Order of two Bloch levels at R in a simple cubic lattice with space group Pn3̄m

A particle in the infinite continuum has H = −∇² + V, with

V = −3 C₁ + C₂
C₁ = cos x cos y cos z
C₂ = cos 2x sin y sin z + cyclic

Lengths are in units of a/2π and energies of (2πħ/a)²/2m, for a cube of side a. Reciprocal vectors G = (h, j, l) have integer entries, and |G|² = h² + j² + l².

At Bloch vector k = (1/2, 1/2, 1/2), sector A is even under (x, y, z) → (−x, y + π, z + π), (−z + π, y, −x + π) and (−y + π, −x + π, z). Sector B is even under (−y + π, −x + π, z) and (z, y, x), and odd under (x + π, −y, z + π). Bound their lowest levels, E_A and E_B, and Δ = E_B − E_A. “+ cyclic” adds the two images, under x → y → z → x, of all the terms before it in its sum.

Bounds are rounded outwards (lower ones down, upper ones up), and each term in a sum's upper bound is rounded up. Percentages, and bounds on Δ for this V, come from the printed numbers.

Term by term V ≥ −(3×1 + 1×3) = −6, and subdividing the cell proves V ≥ v = −3.01.

Sector A has symmetrized waves of kinetic energy 0.75, 2.75, 4.75, …, of which seven are needed.

function | kinetic energy t | mean square
f₁ = sin(x/2 + y/2) sin(z/2) + cos(x/2 − y/2) cos(z/2) | 0.75 | 1/2
f₂ = cos(3x/2 + y/2 + z/2) + cos(3x/2 + y/2 − z/2) + cos(3x/2 − y/2 + z/2) − cos(3x/2 − y/2 − z/2) + cyclic | 2.75 | 6
f₃ = cos(3x/2 + 3y/2 + z/2) − cos(3x/2 + 3y/2 − z/2) + cos(3x/2 − 3y/2 + z/2) + cos(3x/2 − 3y/2 − z/2) + cyclic | 4.75 | 6
f₄ = cos(5x/2 + y/2 + z/2) − cos(5x/2 + y/2 − z/2) − cos(5x/2 − y/2 + z/2) − cos(5x/2 − y/2 − z/2) + cyclic | 6.75 | 6
f₅ = sin(3x/2 + 3y/2) sin(3z/2) + cos(3x/2 − 3y/2) cos(3z/2) | 6.75 | 1/2
f₆ = cos(5x/2 + 3y/2 + z/2) + cos(5x/2 + 3y/2 − z/2) − cos(5x/2 − 3y/2 + z/2) + cos(5x/2 − 3y/2 − z/2) + cos(5x/2 + y/2 + 3z/2) − cos(5x/2 + y/2 − 3z/2) + cos(5x/2 − y/2 + 3z/2) + cos(5x/2 − y/2 − 3z/2) + cyclic | 8.75 | 12
f₇ = cos(5x/2 + 3y/2 + 3z/2) + cos(5x/2 + 3y/2 − 3z/2) + cos(5x/2 − 3y/2 + 3z/2) − cos(5x/2 − 3y/2 − 3z/2) + cyclic | 10.75 | 6

C₁f₁ = (1/8) f₁ + (1/16) f₂ + (1/16) f₃ + (1/8) f₅
C₂f₁ = (1/16) f₂ − (1/8) f₃ − (1/16) f₄ + (3/8) f₅ − (1/16) f₆ + (1/16) f₇
Vf₁ = −0.375 f₁ − 0.125 f₂ − 0.3125 f₃ − 0.0625 f₄ − 0.0625 f₆ + 0.0625 f₇

So f₁ has energy θ = 0.75 − 0.375 = 0.375, and squared couplings (after normalization) w₂ = 0.125²×12 = 0.1875, w₃ = 0.3125²×12 = 1.171875, w₄ = 0.0625²×12 = 0.046875, w₆ = 0.0625²×24 = 0.09375 and w₇ = 0.0625²×12 = 0.046875. W = V − v is nonnegative with mean 2.635 in f₁, so Cauchy–Schwarz gives W ≥ |Wf₁⟩⟨Wf₁|/⟨f₁, Wf₁⟩ (Aronszajn). This rank-one term lifts the lowest level of −∇² + v from −2.26 to at least E, for any E between that and the next level, −0.26, at which Σ w/(t + v − E) ≤ 2.635²/(E + 2.26) − 2.635. At E = −0.51 the left side is 0.1875/0.25 + 1.171875/2.25 + 0.046875/4.25 + 0.09375/6.25 + 0.046875/8.25 ≤ 0.750 + 0.521 + 0.012 + 0.015 + 0.006 = 1.304 and the right is at least 1.332, so E_A ≥ −0.51. V averages 0 in f₃, so f₁ + u f₃ has energy (0.375 − 7.5 u + 57 u²)/(1 + 12 u²), and u = 0.068 gives E_A ≤ 0.13.

Sector B starts at t = 0.75, 2.75, 4.75, …, of which seven are needed.

function | t | mean square
g₁ = sin(x/2 + y/2) cos(z/2) + cos(x/2 − y/2) sin(z/2) | 0.75 | 1/2
g₂ = sin(3x/2 + y/2 + z/2) − sin(3x/2 + y/2 − z/2) − sin(3x/2 − y/2 + z/2) − sin(3x/2 − y/2 − z/2) + cyclic | 2.75 | 6
g₃ = sin(3x/2 + 3y/2 + z/2) + sin(3x/2 + 3y/2 − z/2) − sin(3x/2 − 3y/2 + z/2) + sin(3x/2 − 3y/2 − z/2) + cyclic | 4.75 | 6
g₄ = sin(5x/2 + y/2 + z/2) + sin(5x/2 + y/2 − z/2) + sin(5x/2 − y/2 + z/2) − sin(5x/2 − y/2 − z/2) + cyclic | 6.75 | 6
g₅ = sin(3x/2 + 3y/2) cos(3z/2) + cos(3x/2 − 3y/2) sin(3z/2) | 6.75 | 1/2
g₆ = sin(5x/2 + 3y/2 + z/2) − sin(5x/2 + 3y/2 − z/2) + sin(5x/2 − 3y/2 + z/2) + sin(5x/2 − 3y/2 − z/2) + sin(5x/2 + y/2 + 3z/2) + sin(5x/2 + y/2 − 3z/2) − sin(5x/2 − y/2 + 3z/2) + sin(5x/2 − y/2 − 3z/2) + cyclic | 8.75 | 12
g₇ = sin(5x/2 + 3y/2 + 3z/2) − sin(5x/2 + 3y/2 − 3z/2) − sin(5x/2 − 3y/2 + 3z/2) − sin(5x/2 − 3y/2 − 3z/2) + cyclic | 10.75 | 6

C₁g₁ = −(1/8) g₁ − (1/16) g₂ + (1/16) g₃ + (1/8) g₅
C₂g₁ = (1/16) g₂ + (1/8) g₃ + (1/16) g₄ − (3/8) g₅ − (1/16) g₆ − (1/16) g₇
Vg₁ = 0.375 g₁ + 0.25 g₂ − 0.0625 g₃ + 0.0625 g₄ − 0.75 g₅ − 0.0625 g₆ − 0.0625 g₇

Here θ = 0.75 + 0.375 = 1.125, and w₂ = 0.25²×12 = 0.75, w₃ = 0.0625²×12 = 0.046875, w₄ = 0.0625²×12 = 0.046875, w₅ = 0.75² = 0.5625, w₆ = 0.0625²×24 = 0.09375 and w₇ = 0.0625²×12 = 0.046875. Now W has mean 3.385, and E = −0.52 lies between −2.26 and −0.26. The sum is 0.75/0.26 + 0.046875/2.26 + 0.609375/4.26 + 0.09375/6.26 + 0.046875/8.26 ≤ 2.885 + 0.021 + 0.144 + 0.015 + 0.006 = 3.071, against 3.385²/1.74 − 3.385 ≥ 3.2, so E_B ≥ −0.52. V averages 0.25 in g₂, so g₁ + u g₂ has energy (1.125 + 6 u + 36 u²)/(1 + 12 u²), and u = −0.11 gives E_B ≤ 0.79.

So far −0.65 ≤ Δ ≤ 1.3, which leaves the order open. Now let P project on a sector's n functions of least kinetic energy, listed above or not. Ritz's upper bound ignores the rest. Schur's lower bound keeps the couplings to them, but lowers V to −3.01 among them. Aronszajn's lowers W = V + 3.01 ≥ 0 to WP(PWP)⁻¹PW, and also bounds the second level, which Temple's inequality needs.

sector | n | Ritz (upper) | Schur | Aronszajn | Temple | (upper − best lower)/splitting | time
A | 1 | 0.38 | −0.65 | −0.51 | no bound | 131% | 3 ms
A | 3 | 0.003 | −0.050 | −0.045 | −0.217 | 7.1% | 3 ms
A | 7 | −0.0316 | −0.0343 | −0.0342 | −0.0530 | 0.38% | 3 ms
A | 16 | −0.033740 | −0.033776 | −0.033776 | −0.034274 | 0.0053% | 5 ms
A | 39 | −0.03377234 | −0.03377244 | −0.03377244 | −0.03377497 | 1.5×10⁻⁵% | 5 ms
B | 1 | 1.13 | −0.72 | −0.52 | −10.79 | 243% | 3 ms
B | 3 | 0.79 | 0.54 | 0.56 | 0.30 | 34% | 3 ms
B | 7 | 0.6512 | 0.6429 | 0.6433 | 0.6128 | 1.2% | 3 ms
B | 16 | 0.64477 | 0.64455 | 0.64455 | 0.64273 | 0.032% | 3 ms
B | 39 | 0.64457469 | 0.64457457 | 0.64457457 | 0.64457247 | 1.8×10⁻⁵% | 5 ms

Hence 0.67834691 ≤ Δ ≤ 0.67834713, and A is lower. Among all the levels at this k (uncertified), E_A is band 4 and E_B is band 5.

First-order perturbation theory gives Δ = 0.75. Second order gives 0.375 − 0.1875/2 − 1.171875/4 − 0.046875/6 − 0.09375/8 − 0.046875/10 ≈ −0.03594 for A, which is provably too low, by about 0.32% of |Δ|. For B it gives 1.125 − 0.75/2 − 0.046875/4 − 0.609375/6 − 0.09375/8 − 0.046875/10 ≈ 0.62031, which is provably too low, by about 3.6% of |Δ|.

With λV in place of V, the two unrounded second-order sums predict Δ ≈ 0.75 λ − 0.09375 λ².

λ | predicted | certified Δ
−1 | −0.844 | [−0.817, −0.816]
0.25 | 0.182 | [0.181, 0.182]
0.5 | 0.352 | [0.353, 0.354]
1 | 0.656 | [0.678, 0.679]
2 | 1.13 | [1.31, 1.32]
4 | 1.50 | [2.38, 2.39]